Two-sided bounds on the ionization energies of CuCN

CuCN is linear, in the order Cu–C–N along z. It has Cu–C = 1.84 Å and C–N = 1.17 Å. Ĥ is the Coulomb Hamiltonian of 8 electrons (34 more are frozen) in 8 orbitals: 10σ² 11σ² 4π⁴ of Hartree–Fock (RHF) in def2-TZVP, and the span of their 4 most occupied MP2 natural virtuals. Its rounded integrals define a finite-basis problem, not the continuum one. Energies are in eV, with totals counted from E(RHF) = −1731.275 Eh. The Fock levels are 10σ −14.46 (60% on N), 11σ −12.08, 4π −11.19 (54% on N), 5π 10.12 (54% on C), 12σ 14.44 and 13σ 30.89. Percentages are uncertified weights of orbitals on atoms and, below, of vectors in excitations i → a of the RHF determinant (only the largest are listed).

ψ is the lowest of 492 ¹A₁ states (in C₂v). Bound the vertical ionization energies I₁ ≤ I₂ ≤ …, counted within each symmetry, to ²B₂ and ²A₁ states of CuCN⁺ in the same orbitals, with trial spaces of up to n + 1 holes and n particles (1h, 2h1p, …) and sharp floors under higher levels. Bounds are rounded outwards. Widths are taken from the printed bounds; other table entries, intermediate steps and diagnostics use unrounded values.

As exceptions, the intervals for I + ε and comparisons between bounds come from the printed numbers. In the tables, the Ritz value θ₁ is an upper bound, and so is rounded up.

A converged Temple bound fixes ψ's energy at −2.8527. Counted from there, Ritz values θ_j are upper bounds on I_j. Let W be the Gram matrix of their residuals, with W₁₁ = σ₁². Let β_m be level m + 1, rounded down after an untimed diagonalization and proved by a Cholesky factorization, so that I_(m+1) ≥ β_m. If θ_m < β_m, the eigenvalues of the m×m matrix θ_j δ_jk − W_jk/√((β_m − θ_j)(β_m − θ_k)) are lower bounds on I₁ to I_m (Lehmann; Temple for m = 1).

²B₂ has 588 states, beginning with 92% 4π hole, 95% 4π² → 5π, 97% 4π² → 5π and 61% 11σ² → 5π, and β₁ = 20.16, β₂ = 21.15 and β₃ = 21.74. The bare 4π hole has θ = 11.186 + 2.853, and 17% of its variance is from 2h1p terms; its largest part is 31% 4π³ → 5π². At 4h3p, θ₁ = 11.401, θ₂ = 20.174, W₁₁ = 5.063, W₂₂ = 0.8547 and |W₁₂| = 0.01618. Temple gives I₁ ≥ 11.401 − 5.063/(20.16 − 11.401) ≈ 10.82. For m = 2 the diagonal is 11.401 − 5.063/9.749 = 10.88 and 20.174 − 0.8547/0.976 = 19.30, and the coupling 0.01618/√(9.749×0.976) = 0.00525, so I₁ ≥ 10.88 and I₂ ≥ 19.29.
space | size | ms | θ₁ | σ₁ | I₁ ≥ (m = 1) | I₁ ≥ (m = 2) | I₁ ≥ (m = 3) | I₂ without β₁
1h | 1 | 0.7 | 14.04 | 10.6 | −4.43 | – | – | –
2h1p | 17 | 0.9 | 13.24 | 9.47 | 0.28 | – | – | ≤ 21.27
3h2p | 103 | 1 | 11.48 | 3.02 | 10.42 | −63.26 | −1537 | [10.54, 20.78]
4h3p | 294 | 5 | 11.41 | 2.25 | 10.82 | 10.88 | 10.91 | [19.62, 20.18]
5h4p | 485 | 12 | 11.342 | 0.354 | 11.327 | 11.328 | 11.329 | [20.00, 20.17]
6h5p | 571 | 18 | 11.3406 | 0.169 | 11.3372 | 11.3375 | 11.3377 | [20.1612, 20.1617]
At 3h2p, m = 3 is 1500 times looser than Temple.

²A₁ has 616 states, beginning with 88% 11σ hole, 85% 10σ hole, 93% 11σ 4π → 5π and 95% 11σ 4π → 5π, and β₁ = 13.23, β₂ = 20.24 and β₃ = 21.28. The bare 11σ hole has θ = 12.076 + 2.853, and 21% of its variance is from 2h1p terms; its largest part is 46% 11σ 4π² → 5π². At 4h3p, Temple gives I₁ ≥ 11.474 − 2.738²/(13.23 − 11.474) ≈ 7.20.
space | size | ms | θ₁ | σ₁ | I₁ ≥ (m = 1) | I₁ ≥ (m = 2) | I₁ ≥ (m = 3) | I₂ without β₁
1h | 2 | 0.9 | 14.93 | 12.4 | – | −40.04 | – | [−14.04, 17.31]
2h1p | 22 | 0.9 | 13.58 | 9.51 | – | −9.12 | – | [1.72, 15.52]
3h2p | 112 | 1 | 11.68 | 4.54 | −1.59 | 9.25 | −2616 | [10.17, 13.61]
4h3p | 308 | 5 | 11.48 | 2.74 | 7.20 | 10.54 | 10.64 | [12.44, 13.34]
5h4p | 504 | 13 | 11.379 | 0.914 | 10.927 | 11.283 | 11.293 | [13.14, 13.25]
6h5p | 594 | 19 | 11.3706 | 0.287 | 11.3264 | 11.3613 | 11.3622 | [13.224, 13.237]
At 3h2p, m = 2 is 5.5 times as tight as Temple.

The best bounds, including those from β, compare with Koopmans' theorem (ε is the Fock level, as rounded) as follows, for the distinct tabulated levels enclosed to within 2 eV:
state | largest part | I | width/I | Koopmans' −ε | I + ε
1 ²B₂ | 92% 4π hole | [11.3377, 11.3406] | 0.026% | 11.19 | [0.1477, 0.1506]
1 ²A₁ | 88% 11σ hole | [11.3622, 11.3706] | 0.074% | 12.08 | [−0.7178, −0.7094]
2 ²A₁ | 85% 10σ hole | [13.23, 13.237] | 0.053% | 14.46 | [−1.230, −1.223]
2 ²B₂ | 95% 4π² → 5π | [20.1612, 20.1617] | 0.0025% | – | –